Cutting a 15-site piece of the square lattice into fragments: lower bounds in the attractive Hubbard model

The sites, with one orbital each, lie on a square grid:

         1   2
     3   4   5
 6   7   8   9  10  11
12  13          14  15

The 19 nearest-neighbour bonds are 1–2, 3–4–5, 6–7–8–9–10–11, 12–13, 14–15, 1–4, 2–5, 3–7, 4–8, 5–9, 6–12, 7–13, 10–14 and 11–15. The Hamiltonian is H = −t Σ hᵢⱼ + Σ εᵢnᵢ + U Σ nᵢ↑nᵢ↓, where hᵢⱼ = Σσ (c†ᵢσ cⱼσ + h.c.) hops along a bond. Here t = 1 and U = −4, so energies are in units of t. The site energy εᵢ is 3 on site 4, and 0 elsewhere.

We bound E₀, the lowest energy of this finite lattice model with 15 electrons, using interacting pieces of at most six sites.

Bounds are rounded outwards (lower ones down, upper ones up, after a tiny safety margin that can shift even round values). Gaps and percentages come from the printed numbers.

From above, the best determinant found gives −36.347 and a matrix-product state of bond dimension 200 gives E₀ ≤ −37.605, with a hopping energy of −14.3. For a lower bound, put xᵢ = nᵢ − 1 and qᵢ = xᵢ²/2. Since Σxᵢ = 0, the on-site terms equal −4Σqᵢ + 3x₄ + 3, and any multiple μΣxᵢ can be subtracted. If H is cut into pieces, E₀ is at least the sum of their lowest eigenvalues, each taken over all electron numbers N and spins S (Anderson's bound).

Start with the bonds. Each term is shared equally among those of the 19 pieces that contain it. Here μ = −1.2, which leaves a constant of 3. Like pieces share a row.

piece | how many | N, S | energy ≥
−h₁₂ − 2(q₁ + q₂) + 0.6(x₁ + x₂) | 5 | 2, 0 | −3.237
−h₁₄ − 2q₁ − q₄ + 0.6x₁ + 1.05x₄ | 2 | 0, 0 | −3.151
−h₂₅ − 2q₂ − (4/3)q₅ + 0.6x₂ + 0.4x₅ | 3 | 2, 0 | −3.021
−h₃₇ − 2q₃ − q₇ + 0.6x₃ + 0.3x₇ | 3 | 2, 0 | −2.929
−h₄₅ − q₄ − (4/3)q₅ + 1.05x₄ + 0.4x₅ | 2 | 2, 0 | −2.833
−h₅₉ − (4/3)(q₅ + q₉) + 0.4(x₅ + x₉) | 3 | 2, 0 | −2.775
−h₇₈ − q₇ − (4/3)q₈ + 0.3x₇ + 0.4x₈ | 1 | 2, 0 | −2.671

So E₀ ≥ 3 − 5×3.237 − 2×3.151 − 3×3.021 − 3×2.929 − 2×2.833 − 3×2.775 − 2.671 = −53.999. The pieces' ground states disagree: ⟨q₃⟩ is 0.346 in {3, 7} but 0.500 in {3, 4} (the symmetry-averaged trial state has 0.409). Moving a little of a term to the piece where it contributes the higher energy raises the sum.

The next table tunes the shares, then adds a free-electron piece that spans the whole graph (its minimum is −Σ|one-electron levels|), and then lets overlapping pieces trade terms Sᵢ·Sⱼ, xᵢxⱼ and longer hops that cancel in the sum. Each entry has its own tuned μ. A linking piece is a bond that those rings miss, with its neighbours if that makes at most six.

pieces | how many | sites in each | equal | tuned | free piece | trades | gap/hopping energy | seconds
bonds | 19 | 2 | −53.65 | −53.07 | −44.54 | −44.54 | 48% | 2.4
stars (a site and its neighbours) | 15 | 3–5 | −44.08 | −41.27 | −41.09 | −40.84 | 23% | 5.9
connected triples | 33 | 3 | −46.16 | −43.94 | −42.17 | −42.08 | 31% | 4.9
squares with linking pieces | 6 | 4–6 | −41.14 | −40.42 | −40.27 | −40.15 | 18% | 3.6
connected sets of four | 53 | 4 | −45.26 | −40.34 | −40.20 | −39.84 | 16% | 71
fused squares (joined in pairs where they share a bond) with linking pieces | 5 | 4–6 | −40.80 | −39.85 | −39.80 | −39.62 | 14% | 13

For the fused squares with linking pieces, the three steps remove 30%, 2% and 6% of the equal shares' gap. The connected sets of four end above the squares with linking pieces, although the latter have up to six sites.

Here is a whole certificate on the fused squares with linking pieces, with the shares from the column “tuned” rounded. Here μ = 0, which leaves a constant of 3. A piece's slack is its mean in the trial state less its bound.

piece | copies | N, S | energy ≥ | slack
−(h₁₂ + h₁₄ + h₂₅) − 0.7h₄₅ − 0.3h₄₈ − 0.4h₅₉ − 4(q₁ + q₂) − 2q₄ − 3.6q₅ + 1.6x₄ − 0.1x₉ | 1 | 6, 0 | −10.348 | 0.540
−(h₃₄ + h₃₇ + h₇₈) − 0.3h₄₅ − 0.7h₄₈ − 0.4h₈₉ − 4q₃ − 2q₄ − 3.3q₇ − 3.7q₈ + 1.4x₄ − 0.1(x₇ + x₉) | 1 | 6, 0 | −9.919 | 0.807
−0.6(h₅₉ + h₈₉) − h₉,₁₀ − 0.4(h₁₀,₁₁ + h₁₀,₁₄) − 0.4q₅ − 0.3(q₈ + q₁₁ + q₁₄) − 4q₉ − 4.7q₁₀ + 0.2x₉ | 1 | 6, 0 | −6.728 | 0.527
−(h₆₇ + h₆,₁₂ + h₇,₁₃ + h₁₂,₁₃) − 4(q₆ + q₁₂ + q₁₃) − 0.7q₇ + 0.1x₇ | 1 | 4, 0 | −8.772 | 0.428
−0.6(h₁₀,₁₁ + h₁₀,₁₄) − (h₁₁,₁₅ + h₁₄,₁₅) + 0.7q₁₀ − 3.7(q₁₁ + q₁₄) − 4q₁₅ | 1 | 3, 1/2 or 5, 1/2 | −7.240 | 0.099

So E₀ ≥ 3 − 10.348 − 9.919 − 6.728 − 8.772 − 7.240 = −40.007. The slacks add up to 2.401, which is this certificate's gap up to rounding, and 34% of that lies in the piece on {3, 4, 5, 7, 8, 9}. The best entry in the table of all the cuts gives −39.62 ≤ E₀ ≤ −37.605.